Two-sided bounds for a Dirac particle in the soft-core Coulomb potential

In the continuum in three dimensions (ħ = c = 1, unit mass), the radial Dirac equations are G′ + κG/r = (1 + E − V)F and F′ − κF/r = (1 − E + V)G, with V = −0.8/√(r² + 25). Bound the lowest level above −1 for κ = −1 (1s1/2), κ = −2 (2p3/2) and κ = 1 (2p1/2). Errors are relative to the binding energy 1 − E.

Bounds are rounded outwards (lower ones down, upper ones up). Errors come from the printed numbers.

Eliminating F shows that Q = ∫[(G′ + κG/r)²/(1 + E − V) + (1 − E + V)G²] dr vanishes on an eigenfunction. Its denominator is positive for E > −1, as V ≤ 0. Completing the square with any guess y(r) for −F/G gives Q ≥ ∫(1 + y²)(L − E)G² dr, where L = V + (1 − y² + y′ − 2κy/r)/(1 + y²). So E ≥ inf L. Since Q falls as E rises, any G with Q < 0 at a trial energy under 1 puts a level below it (Talman's minimax). Averages are taken in G². From a simple start, and with coefficients from convex optimization, each step adds the term that does best and can be rounded and proved in interval arithmetic, with near ties going to the shorter formula. A few of the others, picked by rank, are compared with it, using unrounded and uncertified optima. The tables give L at a few radii, the lower bound's error, and the time to round and prove it. Errors are measured from the middle of a validated node count's interval.

Take κ = −1 (1s1/2). As V ≥ −0.8/r, E ≥ √(1 − 0.8²) ≥ 0.600 (399%).
1. With y = 0.1, L = V + (0.99 + 0.2/r)/1.01 ≥ 0.9047, tightest at r ≈ 4.0.
2. Adding e^(−0.2r) removes 94% of the error. That gain would be 95% as large with r/(100 + r²) and 48% with r e^(−r). With y = 0.17 − 0.17e^(−0.2r), y′ + 2y/r = 0.34/r + 0.034(r − 10)e^(−0.2r)/r and L ≥ 0.91886, tightest at r ≈ 5.5.
3. Adding r/(4 + r²) removes 91% of the error. That gain would be 95% as large with r/√(1 + r²) and 57% with r/√(100 + r²). With y = 0.1726 − 0.172e^(−0.2r) − 0.026r/(4 + r²), y′ + 2y/r = 0.3452/r + 0.0344(r − 10)e^(−0.2r)/r − 0.026(12 + r²)/(4 + r²)² and L ≥ 0.91974, tightest at r ≈ 4.3 and 8.9.
A node count gives 0.91983128 < E < 0.91983129.
step | L(1) | L(3.2) | L(5.7) | L(9) | L(10) | error | time
1 | 1.0213 | 0.9073 | 0.9094 | 0.9245 | 0.9284 | 19% | 10 ms
2 | 0.93059 | 0.92012 | 0.91887 | 0.91924 | 0.91943 | 1.2% | 0.1 s
3 | 0.919841 | 0.919828 | 0.919779 | 0.919741 | 0.919770 | 0.11% | 0.2 s
G = r e^(−0.23r) has ⟨V⟩ ≈ −0.103924 and ⟨0.23²/(1.9222 − V)⟩ ≈ 0.026115, whose sum is below −0.0778, so E ≤ 0.9222 (3.0%). G = r e^(−0.338√(r² + 36)) has ⟨V⟩ ≈ −0.106195166 and ⟨(0.338r/√(36 + r²))²/(1.919838 − V)⟩ ≈ 0.026033111, whose sum is below −0.080162, so E ≤ 0.919838 (0.0084%). The Schrödinger equation gives about 0.920000, rest mass included, which these bounds exclude even without the node count.

Take κ = −2 (2p3/2). As V ≥ −0.8/r, E ≥ √(1 − (0.8/2)²) ≥ 0.9165 (71%).
1. With y = 0.12, L = V + (0.9856 + 0.48/r)/1.0144 ≥ 0.9459, tightest at r ≈ 7.7.
2. Adding r/(4 + r²) removes 93% of the error. That gain would be 94% as large with r/√(100 + r²). With y = 0.1586 − 0.41r/(4 + r²), y′ + 4y/r = 0.6344/r − 0.41(20 + 3r²)/(4 + r²)² and L ≥ 0.9509, tightest at r ≈ 8.0 and ∞.
3. Adding r/(400 + r²) removes 76% of the error. That gain would be 99% as large with r e^(−0.05r). With y = 0.147 − 0.3764r/(4 + r²) + 0.453r/(400 + r²), y′ + 4y/r = 0.588/r − 0.3764(20 + 3r²)/(4 + r²)² + 0.453(2000 + 3r²)/(400 + r²)² and L ≥ 0.95118, tightest at r ≈ 7.7 and 17.
A node count gives 0.9512699 < E < 0.9512700.
step | L(3) | L(6.2) | L(9.7) | L(14) | L(20) | error | time
1 | 0.9921 | 0.9475 | 0.9471 | 0.9516 | 0.9565 | 11% | 20 ms
2 | 0.95169 | 0.95109 | 0.95100 | 0.95143 | 0.95177 | 0.76% | 0.1 s
3 | 0.951200 | 0.951232 | 0.951209 | 0.951203 | 0.951213 | 0.18% | 0.2 s
G = r² e^(−0.23r) has ⟨V⟩ ≈ −0.0741887 and ⟨0.23²/(1.95193 − V)⟩ ≈ 0.0261130, whose sum is below −0.04807, so E ≤ 0.95193 (1.4%). G = r^2.58 e^(−0.3r) has ⟨V⟩ ≈ −0.07599648 and ⟨(0.58/r − 0.3)²/(1.951296 − V)⟩ ≈ 0.02729211, whose sum is below −0.048704, so E ≤ 0.951296 (0.053%).

Take κ = 1 (2p1/2).
1. With y = −1.42/r + 0.12, y′ − 2y/r = 4.26/r² − 0.24/r and L ≥ 0.945, tightest at r ≈ 8.1.
2. Adding e^(−0.2r) removes 96% of the error. That gain would be 98% as large with r/(4 + r²). With y = −1.417/r + 0.1335 − 0.1427e^(−0.2r), y′ − 2y/r = 4.251/r² − 0.267/r + 0.02854(10 + r)e^(−0.2r)/r and L ≥ 0.95043, tightest at r ≈ 4.4 and 11.
3. Adding 1/(2 + r) removes 81% of the error. That gain would be 79% as large with r/(1 + r). With y = −1.3/r + 0.157 − 0.0494e^(−0.2r) − 0.5651/(2 + r), y′ − 2y/r = 3.9/r² − 0.314/r + 0.00988(10 + r)e^(−0.2r)/r + 0.5651(4 + 3r)/(r(2 + r)²) and L ≥ 0.950599, tightest at r ≈ 6.7 and 13.
A node count gives 0.9506386 < E < 0.9506387.
step | L(3) | L(6) | L(9.5) | L(14) | L(20) | error | time
1 | 0.9905 | 0.9480 | 0.9457 | 0.9501 | 0.9551 | 11% | 70 ms
2 | 0.95069 | 0.95053 | 0.95047 | 0.95066 | 0.95208 | 0.42% | 0.2 s
3 | 0.950772 | 0.950607 | 0.950614 | 0.950602 | 0.950740 | 0.080% | 0.2 s
G = r² e^(−0.23r) has ⟨V⟩ ≈ −0.0741887 and ⟨(3/r − 0.23)²/(1.95131 − V)⟩ ≈ 0.0254982, whose sum is below −0.04869, so E ≤ 0.95131 (1.4%). G = r^2.58 e^(−0.304r) has ⟨V⟩ ≈ −0.07671154 and ⟨(3.58/r − 0.304)²/(1.950664 − V)⟩ ≈ 0.02737529, whose sum is below −0.049336, so E ≤ 0.950664 (0.051%).

Without the node counts, the best bounds above put E(−2) − E(−1) between 0.03134 and 0.03156, and E(1) − E(−2) between −0.00070 and −0.00051, which fixes the sign of this spin–orbit splitting.